The best order of 9 unequal line charges in a linear harmonic trap

9 classical particles move on the x axis: 1 of kind A (charge q = 1, trap energy 0.5x² + 0.1x), 7 of kind B (charge q = 1, trap energy 0.5x² − 0.1x) and 1 of kind C (charge q = 2, trap energy x²). A pair at distance r adds −qq′ ln r. Find the order in the ground state, and enclose its energy E₀.

Bounds, including the cost of other orders, are rounded outwards (lower ones down, upper ones up), and the closest rival's energy down and its slack up. Percentages come from the printed bounds.

In a fixed order each pair energy is convex in x′ − x, so it lies above its tangent at trial positions, a constant force qq′/r. The particles then decouple. With G the net force on one from the others and the linear term, minimizing kx²/2 − Gx, where k = q, gives E ≥ E_trial − Σ (kx − G)²/(2k) for that whole order. Take ACBBBBBBB at −3.38, −2.09, −1.02, −0.3, 0.4, 1.1, 1.83, 2.61, 3.52. For each later particle, a row gives the distance, the pair energy and the force on that particle.
A₁ | 1.29, −0.50928, 1.5504 | 2.36, −0.85866, 0.4237 | 3.08, −1.12493, 0.3247 | 3.78, −1.32972, 0.2646 | 4.48, −1.49962, 0.2232 | 5.21, −1.65058, 0.1919 | 5.99, −1.79009, 0.1669 | 6.9, −1.93152, 0.1449
C₂ | 1.07, −0.13532, 1.8692 | 1.79, −1.16443, 1.1173 | 2.49, −1.82457, 0.8032 | 3.19, −2.32004, 0.627 | 3.92, −2.73218, 0.5102 | 4.7, −3.09513, 0.4255 | 5.61, −3.4491, 0.3565
B₃ | 0.72, 0.3285, 1.3889 | 1.42, −0.35066, 0.7042 | 2.12, −0.75142, 0.4717 | 2.85, −1.04732, 0.3509 | 3.63, −1.28923, 0.2755 | 4.54, −1.51293, 0.2203
B₄ | 0.7, 0.35667, 1.4286 | 1.4, −0.33647, 0.7143 | 2.13, −0.75612, 0.4695 | 2.91, −1.06815, 0.3436 | 3.82, −1.34025, 0.2618
B₅ | 0.7, 0.35667, 1.4286 | 1.43, −0.35767, 0.6993 | 2.21, −0.79299, 0.4525 | 3.12, −1.13783, 0.3205
B₆ | 0.73, 0.31471, 1.3699 | 1.51, −0.41211, 0.6623 | 2.42, −0.88377, 0.4132
B₇ | 0.78, 0.24846, 1.2821 | 1.69, −0.52473, 0.5917
B₈ | 0.91, 0.09431, 1.0989
particle | G | kx | slack
A₁ | −3.3903 | −3.38 | 5.3×10⁻⁵
C₂ | −4.1585 | −4.18 | 0.00012
B₃ | −1.0186 | −1.02 | 9.8×10⁻⁷
B₄ | −0.2869 | −0.3 | 8.6×10⁻⁵
B₅ | 0.3997 | 0.4 | 4.5×10⁻⁸
B₆ | 1.1194 | 1.1 | 0.00019
B₇ | 1.8179 | 1.83 | 7.3×10⁻⁵
B₈ | 2.6095 | 2.61 | 1.3×10⁻⁷
B₉ | 3.5078 | 3.52 | 7.4×10⁻⁵
The rows' pair energies sum to −10.6944 − 14.72077 − 4.62306 − 3.14432 − 1.93182 − 0.98117 − 0.27627 + 0.09431, and the trap adds 21.45420. The minimum for ACBBBBBBB is therefore in [−14.82390, −14.82329].

trial for ACBBBBBBB | lower | upper | gap/(Σ_pairs qq′)
equal spacing 0.9 from −3.3, matched to the equilibrium | −17.1 | −13.6 | 8.0%
equilibrium rounded to 0.1 | −14.845 | −14.819 | 0.059%
equilibrium rounded to 0.01 | −14.82390 | −14.82329 | 0.0014%
equilibrium rounded to 0.001 | −14.823468 | −14.823454 | 3.2×10⁻⁵%
Here Σ_pairs qq′ = 44.

The closest rival, ABCBBBBBB, taken at −3.4, −2.43, −1.34, −0.32, 0.39, 1.1, 1.82, 2.61, 3.51, has the unbalanced forces −0.015, 0.012, −0.002, −0.003, 0.014, −0.028, 0.038, −0.03, 0.015, so it can't go below its energy less its slack, −14.7544 − 0.0020 = −14.7564. Certifying all 72 orders at their equilibria, in interval arithmetic, took 0.2 s. The table has the lowest 14 and the highest two.
rank | order | spacings | E, at least
1 | ACBBBBBBB | 1.30, 1.07, 0.72, 0.70, 0.70, 0.73, 0.78, 0.91 | −14.823457
2 | ABCBBBBBB | 0.98, 1.09, 1.02, 0.71, 0.71, 0.73, 0.78, 0.91 | −14.7547
3 | ABBCBBBBB | 0.96, 0.80, 1.01, 1.00, 0.72, 0.73, 0.78, 0.91 | −14.654
4 | BACBBBBBB | 0.89, 1.12, 1.02, 0.71, 0.71, 0.73, 0.78, 0.91 | −14.569
5 | ABBBCBBBB | 0.96, 0.79, 0.74, 0.98, 1.01, 0.75, 0.79, 0.91 | −14.529
6 | CABBBBBBB | 1.12, 0.78, 0.71, 0.70, 0.70, 0.72, 0.78, 0.91 | −14.522
7 | BABCBBBBB | 0.88, 0.83, 1.02, 1.00, 0.72, 0.73, 0.78, 0.91 | −14.470
8 | ABBBBCBBB | 0.96, 0.79, 0.73, 0.71, 0.97, 1.04, 0.80, 0.92 | −14.381
9 | CBABBBBBB | 1.15, 0.72, 0.73, 0.70, 0.70, 0.73, 0.78, 0.91 | −14.372
10 | BCABBBBBB | 1.23, 1.03, 0.75, 0.70, 0.70, 0.73, 0.78, 0.91 | −14.362
11 | BABBCBBBB | 0.87, 0.82, 0.74, 0.98, 1.01, 0.75, 0.79, 0.91 | −14.346
12 | BBACBBBBB | 0.90, 0.77, 1.04, 1.01, 0.72, 0.73, 0.78, 0.91 | −14.310
13 | CBBABBBBB | 1.15, 0.74, 0.68, 0.72, 0.70, 0.73, 0.78, 0.91 | −14.231
14 | BCBABBBBB | 1.23, 1.05, 0.69, 0.72, 0.71, 0.73, 0.78, 0.91 | −14.218
71 | BBBBBBBAC | 0.90, 0.77, 0.72, 0.69, 0.68, 0.69, 0.71, 1.13 | −12.64
72 | BBBBBBBCA | 0.90, 0.78, 0.72, 0.69, 0.69, 0.71, 1.01, 1.21 | −12.63
The first equilibrium's energy is at most −14.823456. So −14.823457 ≤ E₀ ≤ −14.823456, and the ground state is ACBBBBBBB. Any other order costs at least 0.068 more, about 0.15% of Σ_pairs qq′.